Moment hierarchy for the transverse-field Ising ferromagnet on the hexagonal close-packed lattice, J = (−1, −0.6), h = 10

Spins 1/2 with Pauli matrices X, Y, Z sit on the infinite hexagonal close-packed lattice. Its 3D cell has two sites (A1, A2), and A1(1,0,0) is A1 shifted by (1,0,0) cells. Each cell's twelve bonds form two symmetry classes:
class 1, J₁ = −1: A1–A1(1,0,0), A1–A1(0,1,0), A1–A1(1,1,0), A2–A2(1,0,0), A2–A2(0,1,0), A2–A2(1,1,0) (in a layer, making sheets)
class 2, J₂ = −0.6: A1–A2, A1–A2(−1,0,0), A1–A2(0,1,0), A1–A2(0,0,−1), A1–A2(−1,0,−1), A1–A2(0,1,−1) (between layers, making a connected net)
H = Σ J ZᵢZⱼ − h Σ Xᵢ counts each bond once, with h = 10. Bound the ground-state energy per site, e.

Bounds and proved ranges are rounded outwards (lower ends down, upper ends up). Gaps and percentages come from the printed numbers.

Let z₁, z₂ be the means of ⟨ZZ⟩ over each class and x that of ⟨X⟩ over the sites. Then e = −3z₁ − 1.8 z₂ − 10x. A site's X term anticommutes with its half of its bonds, of norm 4.8. Their squares add, so e ≥ −√(10² + 4.8²) ≥ −11.0924.

Any state bounds e from above. These repeat a unit along the given cell vectors, perhaps with commuting or disjoint gates on top, so that interval arithmetic can evaluate them on the infinite lattice.
optimized unit | repeated by | e ≤
two unentangled spins | (1,0,0) (0,1,0) (0,0,1) | −10 + 10⁻⁶
two spins with 12 commuting gates exp(−iθSᶻSᶻ), one a bond, in local axes | (1,0,0) (0,1,0) (0,0,1) | −10.1187
one 16-site cluster | (2,3,0) (1,0,1) (1,−1,−1) | −10.0616
one 16-site cluster joined by four 4-site gates | (2,0,0) (1,2,1) (1,2,−1) | −10.0905

The matrix ⟨P†Q⟩ over any list of operators is positive semidefinite in every state. A ground state averaged over symmetries keeps its energy, so entries can be equated under translations and 24 point operations, and many vanish or coincide by spin symmetries and time reversal. Optimizing over the remaining entries, or moments, is a semidefinite program, whose dual certificate is verified in interval arithmetic. The list is centred on A1, with 1 included, and reach is the sum of an operator's sites' distances from the centre, in bonds. For example, with A1, A1(1,0,0), A2, A1(−1,0,0) as sites 0 to 3, the matrix's real part includes
P \ Q | Z₀ | Z₁ | Z₂ | Z₃ | iY₀
Z₀ | 1 | z₁ | z₂ | z₁ | x
Z₁ | z₁ | 1 | z₂ | ⟨Z₁Z₃⟩ | 0
Z₂ | z₂ | z₂ | 1 | ⟨Z₂Z₃⟩ | 0
Z₃ | z₁ | ⟨Z₁Z₃⟩ | ⟨Z₂Z₃⟩ | 1 | 0
iY₀ | x | 0 | 0 | 0 | 1

rung | operators added (how many) | moments | e ≥ | relative gap to −10.1187 | uncertified z₁, z₂, x | seconds
1 | X, Y, Z to reach 1 (39); H's own bond strings to reach 1 (12) | 38 | −10.2028 | 0.83% | 0.14, 0.13, 0.95 | <0.1
2 | X, Y, Z to reach 2 (171); H's own bond strings to reach 2 (36) | 212 | −10.1349 | 0.16% | 0.08, 0.06, 0.98 | 0.2
3 | other Pauli strings on bonds to reach 2 (288) | 1200 | −10.1320 | 0.13% | 0.08, 0.06, 0.98 | 2
4 | X, Y, Z to reach 3 (459) | 1936 | −10.1278 | 0.090% | 0.07, 0.05, 0.98 | 11

Starting from rung 3's −10.1320, each group of operators is either dropped or extended by one shell, and the extensions' gains were used to choose rung 4:
operators | e ≥ if dropped | next reach (how many) | moments | e ≥ if extended
X, Y, Z | −10.1955 | 3 (459) | 1936 | −10.1278
H's own bond strings | −10.1320 | 3 (120) | 1586 | −10.1320
other Pauli strings on bonds | −10.1349 | not run | – | –
Dropping X, Y, Z costs most, 0.0635 or 477% of that rung's gap. Of the extensions that were run, that of X, Y, Z gains most, 0.0042 or 32% of that rung's gap.

Rung 4 raises the −11.0924 found by hand to −10.1278, with a separate certificate that isn't printed. So −10.1278 ≤ e ≤ −10.1187, which is 0.1187 to 0.1278 below the unentangled state's −10. Quantum Monte Carlo on 1200 sites at temperature 1/10 gives an uncertified −10.1236 ± 0.0042. Minimizing and maximizing a mean under rung 3 and e ≤ −10.1187 bounds it too.
symmetry-averaged mean | rung 4, uncertified | best trial state | proved range
z₁ | 0.072 | 0.061 | 0.046 to 0.123
z₂ | 0.051 | 0.040 | 0.025 to 0.104
x | 0.982 | 0.986 | 0.957 to 0.992
ZZ on A1–A2(1,1,0) (2 steps) | 0.021 | not run | −0.003 to 0.078
ZZ on A1–A1(0,0,1) (2 steps) | 0.013 | not run | −0.028 to 0.080
ZZ on A1–A2(2,1,0) (3 steps) | 0.009 | not run | −0.018 to 0.075
ZZ on A1–A1(1,−1,1) (3 steps) | 0.007 | not run | not run

At other values of h, rung 3 and a state with commuting gates, its repeating unit and angles chosen afresh for each row, give these bounds, beside the rung's uncertified means:
h | e ≥ | e ≤ | relative gap | z₁ | z₂ | x | ZZ on A1–A2(1,1,0)
4 | −5.6412 | −5.6369 | 0.076% | 0.82 | 0.82 | 0.42 | 0.82
6 | −6.7117 | −6.6943 | 0.26% | 0.59 | 0.58 | 0.65 | 0.58
8 | −8.2373 | −8.2004 | 0.45% | 0.26 | 0.24 | 0.88 | 0.22
12 | −12.1019 | −12.0965 | 0.045% | 0.06 | 0.04 | 0.99 | 0.01
14 | −14.0841 | −14.0813 | 0.020% | 0.04 | 0.03 | 0.99 | 0.01
18 | −18.0629 | −18.0617 | 0.0066% | 0.03 | 0.02 | 1.00 | 0.004